The hyperfine ground state of a colour centre with 15 nuclei

A spin 1, S₁, has H = Σ A S₁·I (model values, MHz) with 1 × ¹⁴N (I = 1, A = 40), 1 × ¹³C (I = 1/2, A = 24), 3 × ¹³C (I = 1/2, A = 15), 3 × ¹³C (I = 1/2, A = 12), 1 × ¹³C (I = 1/2, A = 3) and 6 × ¹³C (I = 1/2, A = 1). Bound the lowest energy E₀.

Bounds are rounded outwards (lower ones down, upper ones up), term by term in the sums for δ. Errors come from the printed bounds.

E₀ is at least the sum of the minima of H's parts, and for spins a ≤ b a dot product lies between −a(b+1) and ab. Nucleus by nucleus, E₀ ≥ −40×1×(1 + 1) − 24×(1/2)×(1 + 1) − 3×15×(1/2)×(1 + 1) − 3×12×(1/2)×(1 + 1) − 3×(1/2)×(1 + 1) − 6×1×(1/2)×(1 + 1) = −194.

Call the groups' total spins S₂ to S₇. A star of bonds has no sign problem, so by Perron–Frobenius the ground state has each at its largest size, K = 1 for S₂, 1/2 for S₃, 3×1/2 = 3/2 for S₄, 3×1/2 = 3/2 for S₅, 1/2 for S₆ and 6×1/2 = 3 for S₇. Lieb–Mattis gives its total spin, S = |1 + 1/2 + 3/2 + 3/2 + 1/2 + 3 − 1| = 7. The collinear state gives E₀ ≤ −1×(40×1 + 24×1/2 + 15×3/2 + 12×3/2 + 3×1/2 + 1×3) = −97, and group by group E₀ ≥ −40×1×(1 + 1) − 24×(1/2)×(1 + 1) − 15×1×(3/2 + 1) − 12×1×(3/2 + 1) − 3×(1/2)×(1 + 1) − 1×1×(3 + 1) = −178.5.

Slice the couplings into nested layers, each with one coupling to a sum of spins S(…):
  16 S₁·S₂ ≥ −16×1×(1 + 1) = −32
  9 S₁·S(2,3) ≥ −9×1×(3/2 + 1) = −22.5
  3 S₁·S(2,3,4) ≥ −3×1×(3 + 1) = −12
  9 S₁·S(2,3,4,5) ≥ −9×1×(9/2 + 1) = −49.5
  2 S₁·S(2…6) ≥ −2×1×(5 + 1) = −12
  S₁·S(2…7) ≥ −1×1×(8 + 1) = −9
So E₀ ≥ −137.

Split S₁ into 2 spins 1/2, and minimize each alone. For spin 1/2 and A > 0 the ground state has every group up and the central spin down, mixed with single flip-flops. Its energy is −ΣAK/2 − δ, where the secular equation reads δ = Σ A²K/(2ΣAK + 2δ − A). Here 2ΣAK = 194 and A²K = 40²×1 = 1600, 24²×1/2 = 288, 15²×3/2 = 337.5, 12²×3/2 = 216, 3²×1/2 = 4.5, 1²×3 = 3. The right side falls with δ, so upper and lower bounds alternate, starting from half the largest A:
  δ ≤ 20 gives δ ≥ 1600/194 + 288/210 + 337.5/219 + 216/222 + 4.5/231 + 3/233 ≥ 8.24 + 1.37 + 1.54 + 0.97 + 0.01 + 0.01 = 12.14
  δ ≥ 12.14 gives δ ≤ 1600/178.28 + 288/194.28 + 337.5/203.28 + 216/206.28 + 4.5/215.28 + 3/217.28 ≤ 8.98 + 1.49 + 1.67 + 1.05 + 0.03 + 0.02 = 13.24
  δ ≤ 13.24 gives δ ≥ 1600/180.48 + 288/196.48 + 337.5/205.48 + 216/208.48 + 4.5/217.48 + 3/219.48 ≥ 8.865 + 1.465 + 1.642 + 1.036 + 0.02 + 0.013 = 13.041
  δ ≥ 13.041 gives δ ≤ 1600/180.082 + 288/196.082 + 337.5/205.082 + 216/208.082 + 4.5/217.082 + 3/219.082 ≤ 8.885 + 1.469 + 1.646 + 1.039 + 0.021 + 0.014 = 13.074
So E₀ ≥ −2×(194/4 + 13.074) = −123.148.

From above, couple spins of sizes a and b to c (a ⊗ b → c), step by step. In a coupled state Sᵢ acts as gᵢS(X) (projection theorem), with g = 1 at first. Joining X to Y adds the energy G times the product S(X)·S(Y), where G = Σ A gᵢgⱼ over the bonds between them:
  Align S(2,3,4,5) to 9/2: g = 1/9 for spin 1/2, 2/9 for spin 1 and 1/3 for spin 3/2.
  Align S(6,7) to 7/2: g = 1/7 for spin 1/2 and 6/7 for spin 3.
  S₁ with S(2,3,4,5), 1 ⊗ 9/2 → 7/2: product (15.75 − 2 − 24.75)/2 = −5.5, G = 40×(2/9) + 24×(1/9) + 15×(1/3) + 12×(1/3) = 185/9, energy −2035/18; g scales by (2 − 5.5)/15.75 = −2/9 and 11/9.
  S(1…5) with S(6,7), 7/2 ⊗ 7/2 → 7: product (56 − 15.75 − 15.75)/2 = 12.25, G = 3×(−2/9)×(1/7) + 1×(−2/9)×(6/7) = −2/7, energy −3.5.
So E₀ ≤ −2035/18 − 3.5 = −1049/9, with S = 7.

Diagonalizing 26 states certifies −121.97 ≤ E₀ ≤ −121.96 MHz. Measured from the upper end, and relative to the 24.96 that it gains below the collinear state, the errors are 289% for nuclei, 227% for groups, 60% for layers, 4.8% for δ and 22% for the coupled state. At total Sᶻ = 7, ⟨Sᶻ⟩ ≈ −0.743 for S₁, 0.838 for S₂, 0.468 for S₃, 1.462 for S₄, 1.476 for S₅, 0.500 for S₆ and 3.000 for S₇, which add up to it apart from rounding.